Sum-rule bounds on the Van Vleck susceptibility of CP⁻

CP⁻ has a bond of 1.60 Å, with z pointing from C to P. Ĥ is the Coulomb Hamiltonian of 8 electrons (14 more are frozen) in 8 orbitals: 6σ² 7σ² 2π⁴ of Hartree–Fock (RHF) in aug-cc-pVDZ, and the 4 virtual combinations spanning their coupled response to a magnetic field along x. Its rounded integrals define a finite-basis problem, not the continuum one. Energies are in Eh, with totals counted from E(RHF) = −378.538 Eh. The Fock levels are 6σ −0.337 (63% on P), 7σ −0.161 (68% on C), 2π −0.128 (62% on P), v₁ 0.318 (62% on C), v₂ 0.620, v₃ 0.712 and v₄ 0.979. Percentages are uncertified weights of orbitals on atoms and, below, of vectors in excitations i → a of the RHF determinant (only the largest are listed).

ψ is the lowest of 480 ¹A₁ states (in C₂v). An excited state n, at ω above it, has strength s = |⟨n|L_x|ψ⟩|², with the electrons' angular momentum taken about the centre of nuclear charge. Bound ξ_xx = ½Σs/ω in atomic units, from the sums m_k = Σsωᵏ, which are expectation values in ψ, and a sharp floor under ω. Bounds are rounded outwards. Widths are taken from the printed bounds; other table entries, intermediate steps and diagnostics use unrounded values.

L_x takes ψ into 444 excited ¹B₂ states, as 56% 7σ → v₁, 13% 2π → v₂ and 12% 7σ → v₃. The lowest (89% 7σ → v₁) has ω ≥ Δ = 0.171. Both ψ and Δ come from an untimed diagonalization, and are then verified. The sums are m₀ = 5.15709, m₁ = 2.13176, m₂ = 1.31433 and m₃ = 1.00963. Putting every ω at Δ gives Unsöld's ξ_xx ≤ ½m₀/Δ = 2.5785/0.171 ≈ 15.1. The mean is a₁ = m₁/m₀ = 0.41336, so by convexity ξ_xx ≥ 2.5785/0.41336 ≈ 6.23. With the variance b₁² = m₂/m₀ − a₁² ≈ 0.08399, the worst case is a 2×2 matrix with elements a₁, b₁ and a* that has one level at Δ. That needs a* = 0.171 + 0.08399/(0.41336 − 0.171) ≈ 0.52, so ξ_xx ≤ 2.5785/(0.41336 − 0.08399/0.5175) ≈ 10.3. From m₃ the true element is a₂ ≈ 0.6633, and 2.5785/(0.41336 − 0.08399/0.6633) ≈ 8.99 is a lower bound again. In general the sums through m_2k fix k Lanczos steps, and ξ_xx = ½m₀/(a₁ − b₁²/(a₂ − b₂²/…)). As the derivatives of 1/ω alternate in sign, this is too low when cut off after a_k (Gauss), and too high when closed by the a* that puts a pole at Δ (Radau):
k | a_k | b_k | a* | ξ_xx ≥ | ≤ | width/middle
1 | 0.4134 | 0.2898 | 0.5175 | 6.23 | 10.27 | 49%
2 | 0.6633 | 0.3012 | 0.7934 | 8.99 | 9.91 | 9.7%
3 | 1.106 | 0.5139 | 1.017 | 9.59 | 9.83 | 2.5%
4 | 1.337 | 0.5494 | 1.115 | 9.756 | 9.815 | 0.60%
5 | 1.627 | 0.6764 | 1.065 | 9.792 | 9.810 | 0.18%
6 | 1.929 | 0.8653 | 1.038 | 9.8002 | 9.8067 | 0.066%
7 | 1.970 | 1.078 | 1.417 | 9.8026 | 9.8056 | 0.031%

The 7 steps take 0.5 ms. At k = 2, Gauss puts the rounded strengths 3.600 at 0.223 and 1.558 at 0.854, and Radau 2.768 at 0.171, 1.962 at 0.608 and 0.427 at 1.091. The uncertified spectrum's main lines are 2.65 at 0.172 (89% 7σ → v₁), 0.581 at 0.489 (86% 2π → v₂) and 0.689 at 0.838 (88% 2π → v₄). Radau's pole at Δ gives 82% of its bound, and the real level 79% of ξ_xx. The upper side has 11% of the unrounded slack.

For comparison, coupled Hartree–Fock with all electrons and all of aug-cc-pVDZ gives ξ_xx = 12.2 (uncertified).

Changing C–P from 1.60 Å, with new orbitals:
C–P | Δ | m₀ | a₁ | b₁ | ξ_xx at k = 1 | at k = 7
1.40 Å | 0.185 | 4.483 | 0.4798 | 0.313 | [4.67, 7.73] | [7.3870, 7.3897]
1.90 Å | 0.143 | 5.641 | 0.3168 | 0.254 | [8.90, 14.76] | [13.9592, 13.9641]

So ξ_xx rises at each step from 1.40 Å to 1.90 Å.